Order of two Bloch levels at k = (0, 1/2, 1/2) in a body-centred orthorhombic lattice with space group I222

A particle in the infinite continuum has H = −∇² + V, with

V = 3 C₁ + 2 C₂ − 2 C₃
C₁ = cos x cos y
C₂ = cos x cos z
C₃ = sin x sin 2y sin z

The coordinates are the phases bᵢ·r of the conventional cell's reciprocal basis, so ∇² = ∂x² + 1.5∂y² + 2∂z², with energies in units of ħ²b₁²/2m. Reciprocal vectors G = (h, j, l) have integer entries with h + j + l even, and |G|² = h² + 1.5j² + 2l².

At Bloch vector k = (0, 1/2, 1/2), sector A is even under (x, y, z) → (x, −y, −z). Sector B is odd under (x, −y, −z). Bound their lowest levels, E_A and E_B, and Δ = E_B − E_A.

Bounds are rounded outwards (lower ones down, upper ones up). Percentages, and bounds on Δ for this V, come from the printed numbers.

Term by term V ≥ −(3×1 + 2×1 + 2×1) = −7, and subdividing the cell proves V ≥ v = −5.01.

Sector A has symmetrized waves of kinetic energy 0.875, 1.875, 1.875, …, of which 17 are needed.

function | kinetic energy t | mean square
f₁ = cos(y/2 + z/2) | 0.875 | 1/2
f₂ = cos x cos(y/2 − z/2) | 1.875 | 1/4
f₃ = cos(3y/2 − z/2) | 3.875 | 1/2
f₄ = cos 2x cos(y/2 + z/2) | 4.875 | 1/4
f₅ = cos x cos(3y/2 + z/2) | 4.875 | 1/4
f₆ = sin x cos(3y/2 + z/2) | 4.875 | 1/4
f₇ = cos(y/2 − 3z/2) | 4.875 | 1/2
f₈ = cos x cos(y/2 + 3z/2) | 5.875 | 1/4
f₉ = cos 2x cos(3y/2 − z/2) | 7.875 | 1/4
f₁₀ = sin 2x cos(3y/2 − z/2) | 7.875 | 1/4
f₁₁ = cos 2x cos(y/2 − 3z/2) | 8.875 | 1/4
f₁₂ = sin x cos(3y/2 − 3z/2) | 8.875 | 1/4
f₁₃ = sin x cos(5y/2 − z/2) | 10.875 | 1/4
f₁₄ = sin 2x cos(3y/2 + 3z/2) | 11.875 | 1/4
f₁₅ = sin 2x cos(5y/2 + z/2) | 13.875 | 1/4
f₁₆ = sin x cos(5y/2 + 3z/2) | 14.875 | 1/4
f₁₇ = sin 2x cos(5y/2 − 3z/2) | 17.875 | 1/4

C₁f₁ = (1/2) f₂ + (1/2) f₅
C₂f₁ = (1/2) f₂ + (1/2) f₈
C₃f₁ = −(1/4) f₆ + (1/4) f₁₂ + (1/4) f₁₃ − (1/4) f₁₆
Vf₁ = 2.5 f₂ + 1.5 f₅ + 0.5 f₆ + f₈ − 0.5 f₁₂ − 0.5 f₁₃ + 0.5 f₁₆
C₁f₂ = (1/4) f₁ + (1/4) f₃ + (1/4) f₄ + (1/4) f₉
C₂f₂ = (1/4) f₁ + (1/4) f₄ + (1/4) f₇ + (1/4) f₁₁
C₃f₂ = (1/8) f₁₀ − (1/8) f₁₄ − (1/8) f₁₅ + (1/8) f₁₇
Vf₂ = 1.25 f₁ + 0.75 f₃ + 1.25 f₄ + 0.5 f₇ + 0.75 f₉ − 0.25 f₁₀ + 0.5 f₁₁ + 0.25 f₁₄ + 0.25 f₁₅ − 0.25 f₁₇

So f₁ has energy θ = 0.875, and squared couplings (after normalization) w₂ = 2.5²/2 = 3.125, w₅ = 1.5²/2 = 1.125, w₆ = 0.5²/2 = 0.125, w₈ = 1²/2 = 0.5, w₁₂ = 0.5²/2 = 0.125, w₁₃ = 0.5²/2 = 0.125 and w₁₆ = 0.5²/2 = 0.125. Orthogonal to f₁ and f₂, H ≥ t + v ≥ 1.875 − 5.01 = −3.135. So E = −3.14 is a lower bound if the Schur complement of H − E on f₁ and f₂ is nonnegative. Each other function lowers that by at most the product of its couplings over t + v − E, which leaves 1/2 × [[a, b], [b, c]], with
a = 4.015 − 1.25/3.005 − 0.5/4.005 − 0.125/7.005 − 0.125/9.005 − 0.125/13.005 ≥ 3.432
c = 2.5075 − 0.5625/2.005 − 1.03125/3.005 − 0.3125/6.005 − 0.125/7.005 − 0.03125/10.005 − 0.03125/12.005 − 0.03125/16.005 ≥ 1.806
b = 1.25
As a > 0 and ac ≥ b², E_A ≥ −3.14. From above, f₁ + u f₂ has energy (0.875 + 2.5 u + 0.9375 u²)/(1 + 0.5 u²), and u = −1.1 gives E_A ≤ −0.46.

Sector B starts at t = 0.875, 1.875, 1.875, …, of which 19 are needed.

function | t | mean square
g₁ = sin(y/2 + z/2) | 0.875 | 1/2
g₂ = cos x sin(y/2 − z/2) | 1.875 | 1/4
g₃ = sin(3y/2 − z/2) | 3.875 | 1/2
g₄ = sin 2x sin(y/2 + z/2) | 4.875 | 1/4
g₅ = cos 2x sin(y/2 + z/2) | 4.875 | 1/4
g₆ = sin x sin(3y/2 + z/2) | 4.875 | 1/4
g₇ = cos x sin(3y/2 + z/2) | 4.875 | 1/4
g₈ = cos x sin(y/2 + 3z/2) | 5.875 | 1/4
g₉ = cos 2x sin(3y/2 − z/2) | 7.875 | 1/4
g₁₀ = sin(3y/2 + 3z/2) | 7.875 | 1/2
g₁₁ = sin 2x sin(y/2 − 3z/2) | 8.875 | 1/4
g₁₂ = sin x sin(3y/2 − 3z/2) | 8.875 | 1/4
g₁₃ = sin(5y/2 + z/2) | 9.875 | 1/2
g₁₄ = sin x sin(5y/2 − z/2) | 10.875 | 1/4
g₁₅ = cos 2x sin(3y/2 + 3z/2) | 11.875 | 1/4
g₁₆ = cos 2x sin(5y/2 + z/2) | 13.875 | 1/4
g₁₇ = sin x sin(5y/2 + 3z/2) | 14.875 | 1/4
g₁₈ = sin 2x sin(7y/2 − z/2) | 22.875 | 1/4
g₁₉ = sin 2x sin(7y/2 + 3z/2) | 26.875 | 1/4

C₁g₁ = −(1/2) g₂ + (1/2) g₇
C₂g₁ = (1/2) g₂ + (1/2) g₈
C₃g₁ = (1/4) g₆ − (1/4) g₁₂ + (1/4) g₁₄ − (1/4) g₁₇
Vg₁ = −0.5 g₂ − 0.5 g₆ + 1.5 g₇ + g₈ + 0.5 g₁₂ − 0.5 g₁₄ + 0.5 g₁₇
C₁g₇ = (1/4) g₁ + (1/4) g₅ + (1/4) g₁₃ + (1/4) g₁₆
C₂g₇ = (1/4) g₃ + (1/4) g₉ + (1/4) g₁₀ + (1/4) g₁₅
C₃g₇ = (1/8) g₄ − (1/8) g₁₁ + (1/8) g₁₈ − (1/8) g₁₉
Vg₇ = 0.75 g₁ + 0.5 g₃ − 0.25 g₄ + 0.75 g₅ + 0.5 g₉ + 0.5 g₁₀ + 0.25 g₁₁ + 0.75 g₁₃ + 0.5 g₁₅ + 0.75 g₁₆ − 0.25 g₁₈ + 0.25 g₁₉

Here θ = 0.875, and w₂ = 0.5²/2 = 0.125, w₆ = 0.5²/2 = 0.125, w₇ = 1.5²/2 = 1.125, w₈ = 1²/2 = 0.5, w₁₂ = 0.5²/2 = 0.125, w₁₄ = 0.5²/2 = 0.125 and w₁₇ = 0.5²/2 = 0.125. Keeping g₁ and g₇, with E = −3.17 below 1.875 − 5.01:
a = 4.045 − 0.125/0.035 − 0.125/3.035 − 0.5/4.035 − 0.125/7.035 − 0.125/9.035 − 0.125/13.035 ≥ 0.267
c = 4.0225 − 0.25/2.035 − 0.3125/3.035 − 0.375/6.035 − 0.03125/7.035 − 0.5625/8.035 − 0.125/10.035 − 0.28125/12.035 − 0.03125/21.035 − 0.03125/25.035 ≥ 3.621
b = 0.75
As a > 0 and ac ≥ b², E_B ≥ −3.17. From above, g₁ + u g₇ has energy (0.875 + 1.5 u + 2.4375 u²)/(1 + 0.5 u²), and u = −0.35 gives E_B ≤ 0.62.

So far −2.71 ≤ Δ ≤ 3.76, which leaves the order open. Now let P project on a sector's n functions of least kinetic energy, listed above or not. Ritz's upper bound ignores the rest. Schur's lower bound keeps the couplings to them, but lowers V to −5.01 among them. Aronszajn's lowers W = V + 5.01 ≥ 0 to WP(PWP)⁻¹PW, and also bounds the second level, which Temple's inequality needs.

sector | n | Ritz (upper) | Schur | Aronszajn | Temple | (upper − best lower)/splitting | time
A | 1 | 0.88 | −3.87 | −3.27 | no bound | 306% | 4 ms
A | 3 | −0.46 | −2.09 | −1.69 | no bound | 91% | 5 ms
A | 9 | −0.89 | −1.29 | −1.21 | −1.69 | 24% | 5 ms
A | 21 | −1.040 | −1.080 | −1.077 | −1.203 | 2.7% | 7 ms
A | 48 | −1.0656 | −1.0673 | −1.0672 | −1.0790 | 0.12% | 13 ms
A | 115 | −1.066946 | −1.066965 | −1.066965 | −1.067227 | 0.0014% | 37 ms
B | 1 | 0.88 | −3.18 | −3.15 | no bound | 297% | 4 ms
B | 3 | 0.77 | −1.59 | −1.31 | no bound | 153% | 5 ms
B | 9 | 0.47 | −0.26 | −0.10 | −3.59 | 42% | 5 ms
B | 21 | 0.322 | 0.269 | 0.271 | −0.205 | 3.8% | 7 ms
B | 48 | 0.2910 | 0.2891 | 0.2891 | 0.2513 | 0.14% | 12 ms
B | 115 | 0.289533 | 0.289500 | 0.289501 | 0.288270 | 0.0024% | 36 ms
B | 255 | 0.28950517 | 0.28950507 | 0.28950507 | 0.28949883 | 7.4×10⁻⁶% | 0.2 s

Hence 1.35645107 ≤ Δ ≤ 1.35647017, and A is lower. Among all the levels at this k (uncertified), E_A is band 1 and E_B is band 2.

First-order perturbation theory gives Δ = 0, missing the splitting. Second order gives 0.875 − 3.125/1 − 1.25/4 − 0.5/5 − 0.125/8 − 0.125/10 − 0.125/14 ≈ −2.69955 for A, which is provably too low, by about 120% of |Δ|. For B it gives 0.875 − 0.125/1 − 1.25/4 − 0.5/5 − 0.125/8 − 0.125/10 − 0.125/14 ≈ 0.30045, which is provably too high, by about 0.81% of |Δ|.

By Hellmann–Feynman, ⟨C⟩ is a level's slope in that term's amplitude. Every term has mean 0 in f₁ and g₁. The means in the converged states are uncertified, and the last column is proved.

term | mean in state A | in state B | Δ without the term
C₁ | −0.58 | −0.40 | [−0.000001, 0.000001]
C₂ | −0.52 | 0.08 | [−0.000001, 0.000001]
C₃ | 0.03 | 0.06 | [1.39, 1.40]